Power iteration with two-sided bounds for the quantum dimer model on a graph of twelve sites and 16 bonds

The bonds ⟨ij⟩ are 1–2, 1–3, 2–4, 2–5, 3–5, 3–6, 4–7, 5–7, 5–8, 6–8, 6–9, 7–10, 8–10, 8–11, 9–11, 10–12. The states are the coverings of all sites by disjoint bonds. Each way of re-pairing two dimers has amplitude −t, and adds v to the energy of the covering that allows it. Enclose the lowest eigenvalue E₀ for
  (a) t = 3; v = −1
  (b) t = 1; v = −1
  (c) t = 2; v = −3

Bounds are rounded outwards (lower ones down, upper ones up). Percentages come from the rounded numbers as printed.

(a) No off-diagonal element is positive, so by Perron–Frobenius some ground state is nonnegative and has every symmetry. The amplitudes are ψ₁ on [1–2 3–5 4–7 6–8 9–11 10–12], ψ₂ on [1–2 3–5 4–7 6–9 8–11 10–12], ψ₃ on [1–2 3–6 4–7 5–8 9–11 10–12], ψ₄ on [1–3 2–4 5–7 6–8 9–11 10–12], ψ₅ on [1–3 2–4 5–7 6–9 8–11 10–12], ψ₆ on [1–3 2–5 4–7 6–8 9–11 10–12], ψ₇ on [1–3 2–5 4–7 6–9 8–11 10–12]. On the amplitudes, H acts as
  (Hψ)₁ = −3ψ₁ − 3ψ₂ − 3ψ₃ − 3ψ₆
  (Hψ)₂ = −3ψ₁ − 2ψ₂ − 3ψ₇
  (Hψ)₃ = −3ψ₁ − ψ₃
  (Hψ)₄ = −2ψ₄ − 3ψ₅ − 3ψ₆
  (Hψ)₅ = −3ψ₄ − 2ψ₅ − 3ψ₇
  (Hψ)₆ = −3ψ₁ − 3ψ₄ − 3ψ₆ − 3ψ₇
  (Hψ)₇ = −3ψ₂ − 3ψ₅ − 3ψ₆ − 3ψ₇

For any positive ψ, E₀ lies between the least and the greatest ratio Hψ/ψ (Collatz–Wielandt), taken entry by entry. A well-chosen constant minus H amplifies the ground state. Apply 1 − H repeatedly, removing common factors. Each row gives valid bounds, rounded outwards, with the first entry that sets each, and the best are kept:
ψ | Hψ | least ratio | greatest ratio
(1, 1, 1, 1, 1, 1, 1) | (−12, −8, −4, −8, −8, −12, −12) | −12.0000 (ψ₁) | −4.0000 (ψ₃)
(13, 9, 5, 9, 9, 13, 13) | (−120, −96, −44, −84, −84, −144, −132) | −11.0770 (ψ₆) | −8.8000 (ψ₃)
(133, 105, 49, 93, 93, 157, 145) | (−1332, −1044, −448, −936, −900, −1584, −1500) | −10.3449 (ψ₇) | −9.1428 (ψ₃)
The last ψ has ⟨H⟩ = (−177156 − 109620 − 21952 − 87048 − 83700 − 248688 − 217500)/(17689 + 11025 + 2401 + 8649 + 8649 + 24649 + 21025) ≤ −10.0509.

Hence −10.3449 ≤ E₀ ≤ −10.0509, a gap of 4.2% of the trial energy's depth below the best unsymmetrized configuration (at −3). Numerically (uncertified) E₀ ≈ −10.0574, so the lower bound has 98% of the slack.

(b) Now
  (Hψ)₁ = −3ψ₁ − ψ₂ − ψ₃ − ψ₆
  (Hψ)₂ = −ψ₁ − 2ψ₂ − ψ₇
  (Hψ)₃ = −ψ₁ − ψ₃
  (Hψ)₄ = −2ψ₄ − ψ₅ − ψ₆
  (Hψ)₅ = −ψ₄ − 2ψ₅ − ψ₇
  (Hψ)₆ = −ψ₁ − ψ₄ − 3ψ₆ − ψ₇
  (Hψ)₇ = −ψ₂ − ψ₅ − ψ₆ − 3ψ₇

Apply −1 − H repeatedly:
ψ | Hψ | least ratio | greatest ratio
(1, 1, 1, 1, 1, 1, 1) | (−6, −4, −2, −4, −4, −6, −6) | −6.0000 (ψ₁) | −2.0000 (ψ₃)
(5, 3, 1, 3, 3, 5, 5) | (−24, −16, −6, −14, −14, −28, −26) | −6.0000 (ψ₃) | −4.6666 (ψ₄)
(19, 13, 5, 11, 11, 23, 21) | (−98, −66, −24, −56, −54, −120, −110) | −5.2381 (ψ₇) | −4.8000 (ψ₃)
(79, 53, 19, 45, 43, 97, 89) | (−406, −274, −98, −230, −220, −504, −460) | −5.1959 (ψ₆) | −5.1111 (ψ₄)
(327, 221, 79, 185, 177, 407, 371) | (−1688, −1140, −406, −954, −910, −2104, −1918) | −5.1699 (ψ₇) | −5.1392 (ψ₃)
The last ψ has ⟨H⟩ = −2741456/530855 ≤ −5.1642.

Hence −5.1699 ≤ E₀ ≤ −5.1642, a gap of 0.26% of the trial energy's depth below the best unsymmetrized configuration (at −3). Numerically E₀ ≈ −5.16425, so the lower bound has over 99% of the slack.

(c) Now
  (Hψ)₁ = −9ψ₁ − 2ψ₂ − 2ψ₃ − 2ψ₆
  (Hψ)₂ = −2ψ₁ − 6ψ₂ − 2ψ₇
  (Hψ)₃ = −2ψ₁ − 3ψ₃
  (Hψ)₄ = −6ψ₄ − 2ψ₅ − 2ψ₆
  (Hψ)₅ = −2ψ₄ − 6ψ₅ − 2ψ₇
  (Hψ)₆ = −2ψ₁ − 2ψ₄ − 9ψ₆ − 2ψ₇
  (Hψ)₇ = −2ψ₂ − 2ψ₅ − 2ψ₆ − 9ψ₇

Apply −3 − H repeatedly:
ψ | Hψ | least ratio | greatest ratio
(1, 1, 1, 1, 1, 1, 1) | (−15, −10, −5, −10, −10, −15, −15) | −15.0000 (ψ₁) | −5.0000 (ψ₃)
(12, 7, 2, 7, 7, 12, 12) | (−150, −90, −30, −80, −80, −170, −160) | −15.0000 (ψ₃) | −11.4285 (ψ₄)
(114, 69, 24, 59, 59, 134, 124) | (−1480, −890, −300, −740, −720, −1800, −1640) | −13.4329 (ψ₆) | −12.2033 (ψ₅)
The last ψ has ⟨H⟩ = (−168720 − 61410 − 7200 − 43660 − 42480 − 241200 − 203360)/(12996 + 4761 + 576 + 3481 + 3481 + 17956 + 15376) ≤ −13.1002.

Hence −13.4329 ≤ E₀ ≤ −13.1002, a gap of 8.1% of the trial energy's depth below the best unsymmetrized configuration (at −9). Numerically E₀ ≈ −13.1185, so the lower bound has 94% of the slack.